Choosing operators to bound an ionization energy: 3 electrons in 3 orbitals of HS···H···H with H1 1.56 Å from S and 1.01 Å from H4

The reacting complex HS···H···H, with H1 1.56 Å from S and 1.01 Å from H4, in a straight line. We keep 3 electrons in 3 localized ROHF/6-31G orbitals of the doublet, and freeze the other 16. Filled in the mean field: 1 = σ(S–H1–H4). Half filled: 2 = p(S) − s(H4). Empty: 3 = σ*(S–H1–H4).

Let a_p and b_p remove an up and a down electron from orbital p, and E_pq = a_p†a_q + b_p†b_q. Then H = Σ h_pq E_pq + ½ Σ (pq|rs) (E_pq E_rs − δ_qr E_ps) is defined by these rounded integrals, with h_pq = h_qp and (pq|rs) = (qp|rs) = (rs|pq). Any others are set to zero. That can drop small repulsion integrals, apart from their mean field, which we add to h. With that and the rounding, this H is only a model of the active space. Energies are in millihartree.
h11 = −1510, h22 = −1072, h33 = −788, h12 = 53, h13 = 139, h23 = 34
(11|11) = 516, (11|22) = 392, (11|33) = 515, (22|22) = 393, (22|33) = 404, (33|33) = 548
(12|12) = 108, (13|13) = 120, (23|23) = 102
(11|12) = −23, (11|13) = −103, (11|23) = −17, (22|12) = −30, (22|13) = 12, (22|23) = −34, (33|12) = −39, (33|13) = −104, (33|23) = −34
(12|23) = 94, (13|23) = −13

Let E₁ be the lowest energy of this finite-basis H for 3 electrons with total spin 1/2 (sector 1), and E₂ that for 2 electrons with total spin 0 (sector 2), in the same orbitals. To bound E₂ − E₁ we need both energies from both sides. ⟨H⟩ is linear in the moments γ_pq = ⟨E_pq⟩ and Γ(pq|rs) = ⟨E_pq E_rs⟩ − δ_qr γ_ps, the spin-free one- and two-electron reduced density matrices (RDMs). As H is real, we can take the state to be real, with γ_pq = γ_qp and Γ(pq|rs) = Γ(rs|pq) = Γ(qp|sr). Minimizing ⟨H⟩ over all values of the moments that meet a chosen set of necessary conditions is a semidefinite program, and gives a lower bound (the variational 2-RDM method, or bootstrap).

Our operators are the excitations E_pq, the triplet excitations M_pq = √6 b_p†a_q, the singlet pairs S_pq = b_q a_p + b_p a_q, the triplet pairs T_pq = √6 a_q a_p, the hole pairs S† and T†, and c_p = √2 a_p and c†. The square roots only clear fractions. Averaging a state over all directions of its spin leaves γ and Γ unchanged, so we always do so, for trial states too. Then γ and Γ determine the averages of our operators' products. Normal ordering gives
⟨E_pq†E_rs⟩ = δ_pr γ_qs + Γ(qp|rs)
⟨M_pq†M_rs⟩ = 3δ_pr γ_qs − Γ(qp|rs) − 2Γ(qs|rp)
⟨S_pq†S_rs⟩ = Γ(pr|qs) + Γ(ps|qr)
For holes, add 2δ_pq w_rs + 2δ_rs w_pq − δ_ps w_rq − δ_rq w_ps to each Γ(pq|rs), where w = δ − γ.

The N-representability conditions that we impose are:
- Sum rules, two for the number of electrons and one for the total spin: in sector 1, Σ γ_pp = 3, Σ_r Γ(pq|rr) = 2γ_pq and Σ Γ(pq|qp) = 0, and in sector 2, Σ γ_pp = 2, Σ_r Γ(pq|rr) = γ_pq and Σ_r Γ(pr|rq) = γ_pq.
- Box bounds: 0 ≤ γ_pp ≤ 2, 0 ≤ Γ(pp|qq) ≤ 4, and any other γ is within ±1 and Γ within ±2.
- ⟨A†A⟩ ≥ 0 for each single operator A above.
- The square O†O has ⟨O†O⟩ ≥ 0 for every real combination O of the operators in a chosen basis, so that their moment matrix ⟨A†B⟩ is positive semidefinite. It has a block for each type of operator, and the constant 1 counts as type E. Complete blocks give the P (S, T), Q (S†, T†) and G (E, M) conditions. With only two electrons, as in sector 2, P alone would already be exact.

This H is small enough to diagonalize, so we do that first. To make a trial state for each sector, we take the main kets of its exact lowest state, and optimize and round their amplitudes. Each trial state, which we don't normalize, gives an upper bound. In its kets, pq creates the singlet pair a_p†b_q† + a_q†b_p†, pp creates a_p†b_p†, and a lone p creates a_p†.
ψ₁ = 100|11 2⟩ + 12|23 1⟩ − 9|33 2⟩ + 6|13 2⟩
Its energy is U₁ ≈ −2927.625, and its correlation energy, counted from its first ket, is 28. The orbitals hold 1.96, 1.00 and 0.04 electrons.

ψ₂ = 200|11⟩ − 24|22⟩ − 14|12⟩ − 14|33⟩ − 5|13⟩ + 3|23⟩
Its energy is U₂ ≈ −2531.403, and its correlation energy, counted from the determinant of its most occupied natural orbitals, is 22. The orbitals hold 1.95, 0.04 and 0.01 electrons. We also solve each sector with complete blocks beforehand, and use those bounds and the exact energies to decide when to stop.

Each sector's gap is its U minus its lower bound, a gain is a rise of that bound, and the window on E₂ − E₁ is the sum of the two gaps. We use one basis for both sectors. We start with an empty basis. The bounds are then −5228 and −4734.

At each step we look for single operators or groups of up to three that would rule out either sector's minimizer, and shortlist them by cheap estimates that use the trial states. We try each candidate by solving both sectors again, and keep the one that narrows the window most per operator. Those that we show or work through are picked afterwards: the winner, the best for each sector alone, and a sample that favours the better ones. We give each with the lowest eigenvalue that its block would have at each sector's minimizer. It can gain only where that is negative. Choices are made before rounding, and ties or very near ties are broken arbitrarily. Gains, losses and computed bounds follow from the rounded gaps, so a very small gain or loss shows as zero. Moments, matrix entries, weights and other diagnostics are each rounded from unrounded values, so they can disagree in the last digits, or show as zero when small. Numbers are computed in floating point unless they are called proved. Proved bounds are rounded outwards, and their differences come from the printed numbers. By the minimizer we mean the optimal moments, taken near their analytic centre if they aren't unique.

The dual solution is a certificate: it writes ⟨H⟩ as the bound plus nonnegative terms, such as weighted squares. A term's slack is its value in ψ, so the slacks add up to the gap and show where the bound, or ψ, falls short. In a tight certificate, an operator's square can therefore have a large weight only if the operator nearly annihilates ψ. A certificate's split into squares isn't unique, so squares that we quote in different places can come from different splits.

Step 1. The gaps are 2300 and 2203. We try 16 candidates, and show 6.
The minimizer in sector 2 has Γ(12|23) = −2 (0.00 in ψ₂; coefficient 188 in ⟨H⟩, counting every term with this moment), Γ(13|22) = −2 (0.00 in ψ₂; coefficient 24 in ⟨H⟩), Γ(11|22) = 0, Γ(12|21) = 0, Γ(22|33) = 0 and Γ(23|32) = 0. For O = S12 + S23,
⟨O†O⟩ = [Γ(11|22) + Γ(12|21)] + [Γ(22|33) + Γ(23|32)] + 2[Γ(12|23) + Γ(13|22)] = 0.00 + 0.00 − 8.00 = −8.00, against 0.01 in ψ₂.
add | eigenvalue in sector 1 | in sector 2 | gain in sector 1 | in sector 2
M11, M12, M13 | −13 | −6.0 | 261 | 48
M11, M31, M32 | −3.7 | −11 | 127 | 200
M13, M22 | −4.7 | −6.0 | 537 | 838
M22, M31 | −1.7 | −3.7 | 165 | 665
S12, S23 | −3.5 | −4.0 | 729 | 838
S12†, S23† | −4.5 | −2.2 | 808 | 534
We keep S12 and S23. Since S12 takes an electron from the nearly empty p(S) − s(H4), it nearly annihilates ψ₂, and its square averages to only 0.019 there. The new certificate in sector 2 has S12 in the square of S23 + 0.69 S12, with weight 153.

Step 2. The gaps are 1571 and 1365. We try 11 candidates, and show 8.
Sector 1. The off-diagonal moments that lower the minimizer's energy most, relative to ψ₁, are Γ(13|33) = 2 (0.00 in ψ₁; coefficient −208 in ⟨H⟩), Γ(11|13) = 2 (0.00 in ψ₁; coefficient −206 in ⟨H⟩) and Γ(12|32) = −2 (0.00 in ψ₁; coefficient 188 in ⟨H⟩).
The minimizer in sector 2 has Γ(12|32) = −2 (0.01 in ψ₂; coefficient 188 in ⟨H⟩), γ22 = 0, γ33 = 0, Γ(11|22) = 0, Γ(12|21) = 0, Γ(22|33) = 0 and Γ(23|32) = 0. For O = M12 − M23,
⟨O†O⟩ = [3γ22 − 2Γ(11|22) − Γ(12|21)] + [3γ33 − 2Γ(22|33) − Γ(23|32)] + 6Γ(12|32) = 0.00 + 0.00 − 12.00 = −12.00, against 0.2 in ψ₂.
add | eigenvalue 1 | eigenvalue 2 | gain 1 | gain 2
E12, E23 | −2.0 | −2.0 | 367 | 376
M11, M31, M32 | −3.7 | −12 | 75 | 202
M12, M23 | −6.0 | −6.0 | 375 | 376
S11 | −1.8 | −2.5 | 14 | 68
S22 | −5.5 | −2.7 | 82 | 44
S33 | −5.5 | −4.4 | 119 | 52
S11†, S22†, S33† | −6.9 | −5.7 | 615 | 456
S13†, S22† | −4.0 | −2.5 | 375 | 354
We keep M12 and M23. Since M12 takes an electron from the nearly empty p(S) − s(H4), it nearly annihilates ψ₂, and its square averages to only 0.085 there. The new certificate in sector 2 has M12 in the square of M23 − 0.88 M12, with weight 35, and its cross terms with M12 supply all of the coefficient 188 of Γ(12|32) in ⟨H⟩.

Step 3. The gaps are 1196 and 989. We try 19 candidates, and show 6.
The minimizer in sector 1 has Γ(12|12) = −2 (0.00 in ψ₁; coefficient 108 in ⟨H⟩), γ11 = 1.98, γ22 = 0.99, Γ(11|22) = 1.96 and Γ(12|21) = −0.99. For O = M12 − 0.8 M21,
⟨O†O⟩ = [3γ22 − 2Γ(11|22) − Γ(12|21)] + 0.64[3γ11 − 2Γ(11|22) − Γ(12|21)] + 4.8Γ(12|12) = 0.04 + 1.93 − 9.60 = −7.63, against 1.9 in ψ₁.
add | eigenvalue 1 | eigenvalue 2 | gain 1 | gain 2
M21 | −6.6 | −4.3 | 412 | 270
M31 | −3.7 | −3.7 | 51 | 52
S13 | −4.3 | −5.7 | 100 | 156
S22, S33 | −10 | −5.6 | 406 | 334
S11†, S22† | −4.0 | −2.5 | 215 | 200
S11†, S22†, S33† | −6.9 | −5.7 | 610 | 456
We keep M21, which moves an electron from σ(S–H1–H4) to p(S) − s(H4) and flips its spin.

Step 4. The gaps are 784 and 719. We try 16 candidates, and show 6.
The minimizer in sector 2 has Γ(23|23) = −2 (0.02 in ψ₂; coefficient 102 in ⟨H⟩), γ22 = 0.03, γ33 = 0.00, Γ(22|33) = 0 and Γ(23|32) = 0. For O = M23 − M32,
⟨O†O⟩ = [3γ33 − 2Γ(22|33) − Γ(23|32)] + [3γ22 − 2Γ(22|33) − Γ(23|32)] + 6Γ(23|23) = 0.00 + 0.09 − 12.00 = −11.91, against 0.2 in ψ₂.
add | eigenvalue 1 | eigenvalue 2 | gain 1 | gain 2
M13 | −9.2 | −7.9 | 159 | 122
M32 | −4.9 | −5.9 | 202 | 204
S11 | −1.9 | −2.5 | 15 | 67
S13 | −4.3 | −5.7 | 99 | 156
S22 | −5.5 | −2.6 | 82 | 44
S11†, S33† | −2.5 | −2.4 | 195 | 190
We keep M32, which moves an electron from p(S) − s(H4) to σ*(S–H1–H4) and flips its spin.

Step 5. The gaps are 582 and 515. We try 15 candidates, and show 7.
The minimizer in sector 1 has Γ(11|23) = −2 (0.00 in ψ₁; coefficient −34 in ⟨H⟩), γ23 = 1 (0.00 in ψ₁; coefficient 68 in ⟨H⟩), γ22 = 0.99, γ33 = 0.07, Γ(11|22) = 1.88, Γ(11|33) = 0.09, Γ(12|21) = −0.96, Γ(12|31) = 0 and Γ(13|31) = −0.07. For O = M12 − M13,
⟨O†O⟩ = [3γ22 − 2Γ(11|22) − Γ(12|21)] + [3γ33 − 2Γ(11|33) − Γ(13|31)] − 2[3γ23 − 2Γ(11|23) − Γ(12|31)] = 0.17 + 0.10 − 14.00 = −13.73, against 0.1 in ψ₁.
add | eigenvalue 1 | eigenvalue 2 | gain 1 | gain 2
M11 | −10 | −10 | 42 | 138
M11, M13 | −12 | −16 | 281 | 281
M11, M31 | −12 | −15 | 125 | 270
M13 | −11 | −10 | 206 | 173
M31 | −5.0 | −9.1 | 52 | 182
M33 | −10 | −8.5 | 146 | 88
S22 | −5.5 | −2.6 | 82 | 44
We keep M13, which moves an electron from σ*(S–H1–H4) to σ(S–H1–H4) and flips its spin.

Step 6. The gaps are 376 and 342. We try 14 candidates, and show 7.
The minimizer in sector 1 has Γ(13|13) = −2 (−0.17 in ψ₁; coefficient 120 in ⟨H⟩), γ11 = 1.92, γ33 = 0.08 and Γ(13|31) = −0.08. For O = E13 + 0.6 E31,
⟨O†O⟩ = [γ33 + Γ(13|31)] + 0.36[γ11 + Γ(13|31)] + 1.2Γ(13|13) = 0.00 + 0.66 − 2.40 = −1.74, against 0.51 in ψ₁.
add | eigenvalue 1 | eigenvalue 2 | gain 1 | gain 2
E13, E31 | −1.3 | −1.2 | 188 | 214
M22 | −7.3 | −5.9 | 34 | 105
M31 | −4.2 | −4.6 | 205 | 260
S11, S33 | −3.7 | −4.0 | 199 | 251
S22 | −3.9 | −2.0 | 18 | 14
S33 | −1.5 | −0.011 | 1 | 0
S12†, S22† | −4.9 | −2.5 | 34 | 27
We keep M31, which moves an electron from σ(S–H1–H4) to σ*(S–H1–H4) and flips its spin.

Step 7. The gaps are 170.8 and 81.7. We try 13 candidates, and show 7.
Sector 2. Terms with most slack, taking at most one from each block: 14(2 + Γ(11|12)) has 26; 24(1 + γ23) has 24; the square of M23 − 0.99 M32 − 0.56 M12 + 0.3 M21 + … with weight 31 has 21.
The minimizer in sector 2 has Γ(11|13) = −2 (−0.05 in ψ₂; coefficient −206 in ⟨H⟩), γ11 = 1.93, γ13 = −0.20, γ33 = 0.02, Γ(11|11) = 1.93, Γ(11|33) = 0 and Γ(13|31) = 0. For O = M11 − M13,
⟨O†O⟩ = [3γ11 − 3Γ(11|11)] + [3γ33 − 2Γ(11|33) − Γ(13|31)] − 2[3γ13 − 3Γ(11|13)] = 0.00 + 0.06 − 10.80 = −10.74, against 0.1 in ψ₂.
add | eigenvalue 1 | eigenvalue 2 | gain 1 | gain 2
M11 | −12 | −10 | 73.0 | 73.6
M33 | −8.8 | −7.7 | 45.2 | 38.1
S11 | −1.9 | −2.5 | 13.9 | 30.1
S13 | −2.5 | −2.0 | 54.3 | 30.2
S22 | −4.0 | −3.4 | 15.2 | 24.1
S33 | −1.4 | −0.041 | 0.0 | 5.7
S12†, S13† | −1.6 | −1.0 | 45.0 | 28.6
We keep M11, which flips the spin in σ(S–H1–H4). To see why M11 and M21 go together, note that M11|12⟩ = −M21|11⟩. These kets have amplitudes −14 and 200 in ψ₂, so they cancel in M11 − 0.07 M21. Its square averages to 0.0037 in ψ₂, against 0.032 for M11 alone. The new certificate in sector 2 has M11 in the square of M11 − 0.1 M21 + 0.08 M12 − 0.05 M31 + …, with weight 96, and its cross terms with M11 supply 44 of the coefficient 106 of γ12 in ⟨H⟩.

Step 8. The gaps are 97.8 and 8.11. We try 14 candidates, and show 5.
Sector 1. Slack in each block or other part of the certificate, leaving out any that rounds to zero: box bounds 34, single operators 7, M 52, S 5.
Sector 1. Terms with most slack: 17(2 − Γ(13|32)) has 34; the square of M23 + 0.98 M12 − 0.53 M21 − 0.18 M32 + … with weight 38 has 27.
Sector 1. Off the diagonal, the energy is lowered most by Γ(12|22) = 1.07 (0.00 in ψ₁; coefficient −60 in ⟨H⟩), Γ(13|32) = 2 (0.00 in ψ₁; coefficient −26 in ⟨H⟩), Γ(11|13) = 0.23 (0.00 in ψ₁; coefficient −206 in ⟨H⟩) and Γ(12|23) = −0.37 (−0.19 in ψ₁; coefficient 188 in ⟨H⟩).
The minimizer in sector 1 has Γ(13|32) = 2 (0.00 in ψ₁; coefficient −26 in ⟨H⟩), γ22 = 1, γ33 = 0.13, Γ(11|22) = 1.86, Γ(12|21) = −0.98, Γ(12|33) = −1.01 and Γ(33|33) = 0.13. For O = M12 + M33,
⟨O†O⟩ = [3γ22 − 2Γ(11|22) − Γ(12|21)] + [3γ33 − 3Γ(33|33)] − 2[Γ(12|33) + 2Γ(13|32)] = 0.26 + 0.00 − 5.98 = −5.72, against 0.10 in ψ₁.
add | eigenvalue 1 | eigenvalue 2 | gain 1 | gain 2
E11, E13, E31 | −0.11 | −0.0077 | 4.9 | 0.79
M22 | −2.3 | −0.021 | 26.6 | 3.52
M33 | −3.4 | −0.031 | 37.2 | 3.52
S33 | −0.021 | −0.012 | 0.0 | 0.04
S11†, S22† | −0.42 | 0.049 | 24.5 | 0.00
We keep M33, which flips the spin in σ*(S–H1–H4).

Step 9. The gaps are 60.6 and 4.59. We try 13 candidates, and show 8.
Sector 1. Terms with most slack: the square of M12 + 0.45 M23 − 0.36 M21 + 0.16 M33 + … with weight 56 has 21; the square of S23 + 0.38 S12 with weight 202 has 8; the square of S12† with weight 117 has 5.
The minimizer in sector 1 has Γ(13|13) = −0.398 (−0.17 in ψ₁; coefficient 120 in ⟨H⟩), Γ(12|23) = −0.43 (−0.19 in ψ₁; coefficient 188 in ⟨H⟩), Γ(11|33) = 0.085 (0.02 in ψ₁), γ11 = 1.88, γ22 = 1, γ33 = 0.115, Γ(13|22) = 0.09, Γ(13|31) = −0.08 and Γ(22|22) = 0.08. For O = M13 − 0.2 M22 − 0.2 M31,
⟨O†O⟩ = [3γ33 − 2Γ(11|33) − Γ(13|31)] + 0.04[3γ22 − 3Γ(22|22)] + 0.04[3γ11 − 2Γ(11|33) − Γ(13|31)] + 0.32[2Γ(12|23) + Γ(13|22)] + 1.2Γ(13|13) = 0.255 + 0.110 + 0.222 − 0.246 − 0.478 = −0.137, against 0.11 in ψ₁.
add | eigenvalue 1 | eigenvalue 2 | gain 1 | gain 2
M22 | −0.16 | 0 | 12.4 | 0.00
S11, S22 | −0.020 | −0.013 | 0.2 | 0.55
S11, S22, S33 | −0.35 | −0.10 | 16.3 | 4.58
S22 | −0.015 | 0.0022 | 0.1 | 0.00
S33 | −0.0042 | −0.0031 | 0.2 | 0.06
S11†, S22†, S33† | −0.56 | 0.0035 | 33.7 | 0.00
S12†, S23† | −0.16 | 0.039 | 18.7 | 0.00
S13†, S22† | −0.065 | 0.049 | 12.5 | 0.00
We keep M22, which flips the spin in p(S) − s(H4). Note that M13|23 1⟩ = M22|11 2⟩. These kets have amplitudes 12 and 100 in ψ₁, so they cancel in M13 − 0.12 M22. Its square averages to 0.041 in ψ₁, against 0.089 for M13 alone. The new certificate in sector 1 has M22 in the square of M13 + 0.21 M11 − 0.19 M22 − 0.17 M31 + …, with weight 109, and its cross terms with M22 supply 68 of the coefficient 188 of Γ(12|23) in ⟨H⟩.

Step 10. The gaps are 48.2 and 4.59. We try 11 candidates, and show 9.
Sector 2. Slack by part: box bounds 0.06, single operators 0.06, M 4.47.
Sector 2. Terms with most slack: the square of M11 + 0.57 M23 − 0.47 M12 − 0.31 M32 + … with weight 97 has 3.5.
The minimizer in sector 1 has Γ(12|12) = −0.27 (0.00 in ψ₁; coefficient 108 in ⟨H⟩), γ11 = 1.89, γ22 = 1.01, Γ(11|11) = 1.88 and Γ(22|22) = 0.03. For O = S22† + 0.8 S11†,
⟨O†O⟩ = [4 − 4γ22 + 2Γ(22|22)] + 0.64[4 − 4γ11 + 2Γ(11|11)] + 3.2Γ(12|12) = 0.02 + 0.13 − 0.86 = −0.71, against 0.020 in ψ₁.
add | eigenvalue 1 | eigenvalue 2 | gain 1 | gain 2
E12, E21, E23 | −0.14 | 0.019 | 17.5 | 0.00
S11 | −0.00071 | 0.0005 | 0.1 | 0.00
S11, S22, S33 | −0.36 | −0.10 | 13.9 | 4.58
S13 | −0.0060 | −0.0025 | 0.1 | 0.15
S13, S22, S33 | −0.20 | −0.031 | 20.5 | 3.20
S22, S33 | −0.18 | −0.028 | 4.2 | 1.96
S33 | −0.0012 | −0.0031 | 0.1 | 0.06
S11†, S22† | −0.43 | 0.037 | 21.8 | 0.00
S11†, S22†, S33† | −0.54 | 0.0035 | 27.8 | 0.00
We keep S11† and S22†.

Step 11. The gaps are 26.42 and 4.59. We try 14 candidates, and show 8.
Sector 1. Slack by part: single operators 3.0, M 20.4, S 2.2, S† 0.8.
Sector 1. Terms with most slack: the square of M23 − 0.27 M12 − 0.24 M13 − 0.16 M32 + … with weight 104 has 13.
Sector 1. Off the diagonal, the energy is lowered most by Γ(23|23) = −0.17 (0.00 in ψ₁; coefficient 102 in ⟨H⟩), Γ(12|23) = −0.28 (−0.19 in ψ₁; coefficient 188 in ⟨H⟩) and Γ(13|13) = −0.31 (−0.17 in ψ₁; coefficient 120 in ⟨H⟩).
The minimizer in sector 1 has Γ(12|12) = −0.053 (0.00 in ψ₁; coefficient 108 in ⟨H⟩), Γ(23|23) = −0.17 (0.00 in ψ₁; coefficient 102 in ⟨H⟩), Γ(13|13) = −0.31 (−0.17 in ψ₁; coefficient 120 in ⟨H⟩), γ11 = 1.920, γ22 = 0.987, γ33 = 0.09, Γ(11|11) = 1.907, Γ(22|22) = 0.016 and Γ(33|33) = 0.08. For O = S11† + S22† + 0.2 S33†,
⟨O†O⟩ = [4 − 4γ11 + 2Γ(11|11)] + [4 − 4γ22 + 2Γ(22|22)] + 0.04[4 − 4γ33 + 2Γ(33|33)] + 4Γ(12|12) + 0.8Γ(13|13) + 0.8Γ(23|23) = 0.13 + 0.08 + 0.15 − 0.21 − 0.25 − 0.14 = −0.24, against 0.047 in ψ₁.
add | eigenvalue 1 | eigenvalue 2 | gain 1 | gain 2
E12, E23, E32 | −0.11 | 0.013 | 8.71 | 0.00
S11, S22, S33 | −0.32 | −0.10 | 11.70 | 4.58
S13 | −0.021 | −0.0025 | 1.01 | 0.15
S22, S33 | −0.26 | −0.028 | 9.54 | 1.96
S33 | −0.0041 | −0.0031 | 0.31 | 0.06
S12† | −0.0067 | 0.022 | 0.08 | 0.00
S23† | −0.000073 | 0.036 | 0.00 | 0.00
S33† | −0.12 | 0.0035 | 6.01 | 0.00
We keep S33†, which puts a singlet pair into σ*(S–H1–H4). Note that S11†|33 2⟩ = S33†|11 2⟩. These kets have amplitudes −9 and 100 in ψ₁, so they cancel in S11† + 0.09 S33†. Its square averages to 0 in ψ₁, against 0.031 for S11† alone. The new certificate in sector 1 has S33† in the square of S22† + 0.88 S11† + 0.19 S33†, with weight 37, and its cross terms with S33† supply 24 of the coefficient 120 of Γ(13|13) in ⟨H⟩.

Step 12. The gaps are 20.41 and 4.59. We try 13 candidates, and show 7.
The minimizer in sector 1 has Γ(23|23) = −0.13 (0.00 in ψ₁; coefficient 102 in ⟨H⟩), Γ(22|22) = 0.01 and Γ(33|33) = 0.06. For O = S22 + 0.8 S33,
⟨O†O⟩ = 2Γ(22|22) + 1.28Γ(33|33) + 3.2Γ(23|23) = 0.02 + 0.08 − 0.42 = −0.32, against 0.020 in ψ₁.
add | eigenvalue 1 | eigenvalue 2 | gain 1 | gain 2
S11 | −0.00023 | 0.0005 | 0.03 | 0.00
S11, S22, S33 | −0.23 | −0.10 | 7.15 | 4.58
S13 | −0.018 | −0.0025 | 0.77 | 0.15
S13, S22, S33 | −0.20 | −0.031 | 8.84 | 3.20
S22, S33 | −0.20 | −0.028 | 6.09 | 1.96
S12† | −0.019 | 0.0032 | 0.50 | 0.00
S13† | −0.037 | 0.0029 | 3.38 | 0.00
We keep S22 and S33. The new certificate in sector 1 has S33 in the square of S22 − 0.8 S23 + 0.58 S33 − 0.19 S12, with weight 37, and its cross terms with S33 supply 86 of the coefficient 102 of Γ(23|23) in ⟨H⟩.

Step 13. The gaps are 14.32 and 2.632. We try 8 candidates.
Sector 1. Terms with most slack: the square of M13 + 0.44 M33 − 0.4 M23 − 0.19 M11 + … with weight 80 has 3.6; the square of S12† with weight 89 has 3.5; the square of S23 + 0.28 S12 − 0.09 S33 + … with weight 155 has 1.7.
The minimizer in sector 1 has Γ(12|23) = −0.30 (−0.19 in ψ₁; coefficient 188 in ⟨H⟩) and Γ(11|22) = 1.93 (1.96 in ψ₁). For A = S12† and B = S23†,
⟨A†A⟩ = 2 − γ11 − γ22 + Γ(11|22) + Γ(12|21) = 0
⟨A†B⟩ = −γ13 + Γ(12|23) + Γ(13|22) = −0.30, ⟨B†B⟩ = 2 − γ22 − γ33 + Γ(22|33) + Γ(23|32) = 1.00
So O = A + 0.3B has ⟨O†O⟩ = −0.090, against 0.015 in ψ₁.
add | eigenvalue 1 | eigenvalue 2 | gain 1 | gain 2
E11, E13, E31 | 0.012 | −0.0019 | 0.00 | 0.136
E12, E32 | −0.074 | 0.048 | 5.11 | 0.000
S11 | −0.025 | −0.067 | 1.06 | 2.625
S13 | −0.041 | −0.0094 | 2.75 | 1.241
S12† | −0.0033 | 0.0063 | 0.03 | 0.000
S12†, S23† | −0.085 | 0.0051 | 8.94 | 0.000
S13† | −0.042 | 0.0061 | 2.96 | 0.000
S23† | −0.000006 | 0.0054 | 0.00 | 0.000
We keep S12† and S23†. Note that S12†|23 1⟩ = −S23†|11 2⟩ and S12†|13 2⟩ = −S23†|11 2⟩. In ψ₁, |23 1⟩, |13 2⟩ and |11 2⟩ have amplitudes 12, 6 and 100, so they cancel in S12† + 0.18 S23†. Its square averages to 0.0032 in ψ₁, against 0.039 for S12† alone. The new certificate in sector 1 has S23† in the square of S12† + 0.19 S23† + …, with weight 157, and its cross terms with S23† supply 58 of the coefficient 188 of Γ(12|23) in ⟨H⟩.

With 18 operators added, the gaps are 5.38 and 2.632. We stop here to keep the program small. Complete blocks would leave 1.755 and 0.007.

The sum-of-squares certificate for the conditions that we chose, rounded to rational numbers and verified in exact arithmetic, proves E₁ ≥ −2933.01. These are some of its main squares:
weight | operator | slack
165 | S23 + 0.2 S12 − 0.07 S33 + … | 0.6
157 | S12† + 0.18 S23† + … | 0.5
148 | M13 − 0.12 M31 − 0.11 M22 + 0.08 M33 + … | 2.2
44 | S22† + 0.67 S11† + 0.1 S33† + … | 0.2
Note that S23|23 1⟩ = −2 S12|11 2⟩ and S23|13 2⟩ = S12|11 2⟩. In ψ₁, |23 1⟩, |13 2⟩ and |11 2⟩ have amplitudes 12, 6 and 100, so they cancel in S23 + 0.18 S12. Its square averages to 0.0032 in ψ₁, against 0.039 for S23 alone.

The sum-of-squares certificate for the conditions that we chose, rounded to rational numbers and verified in exact arithmetic, proves E₂ ≥ −2534.036. These are some of its main squares:
weight | operator | slack
219 | M13 − 0.23 M22 + 0.12 M23 − 0.11 M32 + … | 1.54
211 | M11 + 0.43 M22 + 0.14 M12 − 0.08 M32 + … | 0.19
111 | M12 − 0.32 M23 − 0.15 M21 − 0.1 M22 + … | 0.48
89 | S12 − 0.54 S33 − 0.43 S22 + 0.34 S23 | 0.20

With the trial states, we have proved −2933.01 ≤ E₁ ≤ −2927.62 and −2534.04 ≤ E₂ ≤ −2531.40, and so 393.58 ≤ E₂ − E₁ ≤ 401.61. In particular, sector 1 is the lower. This holds for this rounded H, and is not a bound for the real molecule. Our earlier diagonalization gave E₂ − E₁ ≈ 396.39.